The least central charge that holds a charge −1/4 of mass 6 beside an electron, in an S state

In continuous space, with ħ = 1, take particle 1 of mass 1 and charge −1, particle 2 of mass 6 and charge −1/4, and a fixed centre of charge Z:
H = p₁²/2 + p₂²/12 − Z/r₁ − 0.25Z/r₂ + 0.25/r₁₂,
with r₁ and r₂ measured from the centre. The sector with L = 0 and even parity has a level below the 1s energy of particle 1 and the centre exactly when Z exceeds a critical value Z*. Enclose Z*.

Bounds are rounded outwards (lower ones down, upper ones up). Gaps come from the printed numbers, as does the percentage, which is rounded down.

Scaling. In the Bohr units of particle 1 and the centre, with λ = 1/Z, binding means that M(λ) = p₁²/2 + (1/6)p₂²/2 − 1/r₁ − 0.25/r₂ + 0.25λ/r₁₂ + ½ has a negative level. M rises with λ, so one trial function bounds λ* = 1/Z* from below. An upper bound needs a proof that M ≥ 0.

Counting levels. With Π the projector on particle 1's 1s state, Cauchy–Schwarz gives 1/r₁₂ ≥ Π/d(r₂), where d(r) = r + 1/r − (1/r + ½)exp(−2r) is the mean of r₁₂ in that state. Outside Π, M is then at least ½ − ⅛ − 0.1875 = 0.1875. So M has no more negative levels than p²/12 + v in the s wave, with v = (1/4)(λ/d − 1/r). At λ = 1, v is −0.34, −0.11, −0.024, −0.0037, −4.8e-4 and −6.1e-5 at r = 0.5, 1, 2, 4, 8 and 16. By Sturm's theorem, the nodes of the zero-energy solution in a step potential below v bound the number of levels:
λ | nodes at r | levels, at most
1 | 1.9 | 1
1.02 | 1.9 | 1
1.41 | none | 0
The projection alone thus gives λ* ≤ 1.41.

Temple's bound for a coupling. M = M(1) has at most one negative direction, so any ψ with ⟨M⟩ < 0 gives M ≥ −|Mψ⟩⟨Mψ|/|⟨M⟩|. Cauchy–Schwarz bounds |Mψ⟩⟨Mψ| by K × 0.25/r₁₂, with K = ⟨Mψ|4r₁₂|Mψ⟩. Hence λ* ≤ 1 + K/|⟨M⟩|, while any ψ gives λ* ≥ 1 − ⟨M⟩/⟨0.25/r₁₂⟩. The two sides are optimized separately and evaluated in interval arithmetic, among
ψ = P(Ω) exp(−r₁ − r₂) + P(Ω − 1) exp(−1.2r₁ − 2.6r₂),
where each P(n) is any polynomial of degree n in r₁, r₂, r₁₂ (absent for n < 0).
Ω | terms | λ* ≥ | λ* ≤ | gap/(λ* − 1) | seconds
0 | 1 | 1.06 | 8.57 | 44 | 0.01
1 | 5 | 1.14 | 2.43 | 7.6 | 0.01
2 | 14 | 1.167 | 1.267 | 0.59 | 0.02
3 | 30 | 1.169 | 1.182 | 0.076 | 0.06
4 | 55 | 1.1699 | 1.1715 | 0.0094 | 0.2
5 | 91 | 1.17008 | 1.17048 | 0.0024 | 0.6
6 | 140 | 1.17012 | 1.17028 | 9.4e-4 | 2
7 | 204 | 1.170134 | 1.170198 | 3.8e-4 | 4
8 | 285 | 1.170140 | 1.170169 | 1.7e-4 | 8
9 | 385 | 1.170142 | 1.170157 | 8.8e-5 | 20
At Ω = 3, for example, the upper bound's function has ⟨M⟩ ≈ −0.0217 and K ≈ 0.00394. Gaps are divided by λ* − 1 ≈ 0.170. The best bounds give 0.854586 ≤ Z* ≤ 0.854598.

What mattered at Ω = 7:
restriction | terms | λ* ≥ | λ* ≤ | gap/(λ* − 1)
no r₁₂ in P | 64 | 1.14 | 2.21 | 6.3
only even powers of r₁₂ | 120 | 1.16 | 1.32 | 0.94
P linear in r₁₂ | 113 | 1.169 | 1.188 | 0.11
without exp(−1.2r₁ − 2.6r₂) | 120 | 1.17009 | 1.17060 | 0.0030

What follows. Binding survives a net Coulomb repulsion at long range, down to a central charge at least 14.54% below 1. In the last four rungs the best trial function at its threshold has ⟨r₁₂⟩ = 2.96, 2.97, 2.98 and 2.98 (uncertified), and in the last ⟨1/r₁₂⟩ = 0.490. For Z between Z* and 1, and at 1 itself, the sector has exactly one bound level.